The magnetization curve of the spin-1 Ising–Heisenberg bond-alternating chain with single-ion anisotropy

Each cell n ∈ ℤ has spins aₙ and bₙ of length 1 (ħ = 1), and

H = H₀ − h Sᶻ_total, with H₀ = Σₙ [aₙ·bₙ + 0.5 bᶻₙaᶻₙ₊₁ + (aᶻₙ)² + (bᶻₙ)²].

Bound M, the ground state's Sᶻ per cell, for h ≥ 0.

Bounds on energies, M and h are rounded outwards (lower ones down, upper ones up). Widths come from the printed bounds.

Let e(h) be the ground-state energy per cell. At h = 3, the translates of

K = 0.1 a₁·b₁ + 0.9 a₂·b₂ + 0.3 bᶻ₁aᶻ₂ + 0.2 bᶻ₂aᶻ₃ + 0.5 (aᶻ₁)² − 0.1 (aᶻ₂)² + 0.6 (aᶻ₃)² + 0.9 (bᶻ₁)² + 0.1 (bᶻ₂)² − 0.6 aᶻ₁ − 1.7 aᶻ₂ − 0.7 aᶻ₃ − 1.1 bᶻ₁ − 1.9 bᶻ₂

add up to H. The lowest sectors of K begin at −2.716 for total Sᶻ = 1 (45 states), −2.8827 for 2 (30), −2.8818 for 3 (15) and −2.751 for 4 (5). So e(3) ≥ −2.8827.

Below, L ≤ e comes in the same way from clusters of up to seven spins, with optimized weights. These are separate certificates, which are not printed, and L(3) = −2.87893 improves on the bound from K. A matrix-product state with ⟨H₀⟩ ≤ ε and magnetization m (both rounded safely) gives e ≤ U = ε − hm, rounded up. Reversing all spins shows that M ≥ 0 for h > 0. A ground state at h is a trial state at h′, so (h′ − h)M ≤ U(h) − L(h′), and the best h′ on each side gives the last column. A cluster certificate proves M = 2 for h > 3.501.

h | ε | m | U | L | proved M
0 | −1.00718 | 0 | −1.00718 | −1.00726 | within ±0.00014
0.3 | −1.00718 | 0 | −1.00718 | −1.00726 | 0 to 0.00022
0.6 | −1.00718 | 0 | −1.00718 | −1.00726 | 0 to 0.00044
0.9 | −1.00718 | 0 | −1.00718 | −1.00731 | 0 to 0.33
1.2 | −0.50526 | 0.5 | −1.10526 | −1.10615 | 0.32 to 0.92
1.5 | 0.12109 | 1 | −1.37891 | −1.37893 | 0.909 to 1.001
1.8 | 0.12109 | 1 | −1.67891 | −1.67893 | 0.99993 to 1.00002
2.1 | 0.12109 | 1 | −1.97891 | −1.97893 | 0.99996 to 1.00003
2.4 | 0.12109 | 1 | −2.27891 | −2.27893 | 0.99997 to 1.00004
2.7 | 0.12109 | 1 | −2.57891 | −2.57893 | 0.99998 to 1.00007
3 | 0.12109 | 1 | −2.87891 | −2.87893 | 0.999 to 1.071
3.3 | 1.75001 | 1.5 | −3.19999 | −3.20001 | 1.07 to 1.67
3.6 | 3.5 | 2 | −3.7 | −3.7 | 2

The trial energy −1.00718 exceeds L(0.9) by at most 0.00013, so M ≤ 0.00013/(0.9 − h) below 0.9. For 0 < h ≤ 0.675, this keeps M within 0 to 0.00058. The trial state at h = 0 has, averaged over n, ⟨aₙ·bₙ⟩ = −1.677, ⟨bᶻₙaᶻₙ₊₁⟩ = −0.030, ⟨(aᶻₙ)²⟩ = 0.342 and ⟨(bᶻₙ)²⟩ = 0.342.

The trial energy 0.12109 − h exceeds L(1.5) by at most 0.00002 and L(3) by at most 0.00002, so 1 − 0.00002/(h − 1.5) ≤ M ≤ 1 + 0.00002/(3 − h) in between. For 1.875 ≤ h ≤ 2.625, this keeps M within 0.99994 to 1.00006, where 1 is 1/2 of saturation. The trial state at h = 1.5 has, averaged over n, ⟨aᶻₙ⟩ = 0.500, ⟨bᶻₙ⟩ = 0.500, ⟨aₙ·bₙ⟩ = −0.996, ⟨bᶻₙaᶻₙ₊₁⟩ = 0.234, ⟨(aᶻₙ)²⟩ = 0.500 and ⟨(bᶻₙ)²⟩ = 0.500.

At h = 2.4, the rows 1.5 and 3 give (−1.37893 + 2.27891)/0.9 ≤ M ≤ (−2.27891 + 2.87893)/0.6. That interval depends on the cluster (a run of sites in the order a₁, b₁, a₂, …) as follows. The row a₁…a₃ beats the −2.8827 of K on the same cluster, because K has simple weights in place of the optimal ones.

best of up to three clusters of each length, by the sum of both L | L(1.5) | L(3) | M(2.4) | width, as a part of saturation | time
a₁b₁a₂ | −1.3828 | −2.8828 | 0.995 to 1.007 | 0.60% | 0.06 s
a₁…b₂ | −1.3828 | −2.8828 | 0.995 to 1.007 | 0.60% | 0.08 s
a₁…a₃ | −1.37916 | −2.87916 | 0.99972 to 1.00042 | 0.035% | 0.2 s
a₁…b₃ | −1.37916 | −2.87916 | 0.99972 to 1.00042 | 0.035% | 0.5 s
first table (up to 7 spins) | −1.37893 | −2.87893 | 0.99997 to 1.00004 | 0.0035% | 1 s

The rounded table can't prove an exactly flat plateau, but it limits how wide one can be. A state of magnetization M has ⟨H₀⟩ ≥ L + hM for every row of the first table. To be a ground state it must lie at or below every trial energy, which is possible only between the fields listed here for chosen values of M.

M | ⟨H₀⟩ ≥ | lowest h | highest h
0 | −1.00726 | 0 | (−0.50526 + 1.00726)/0.5 ≤ 1.01
1 | 0.12107 | (0.12107 + 0.50526)/(1 − 0.5) ≥ 1.25 | (1.75001 − 0.12107)/(1.5 − 1) ≤ 3.26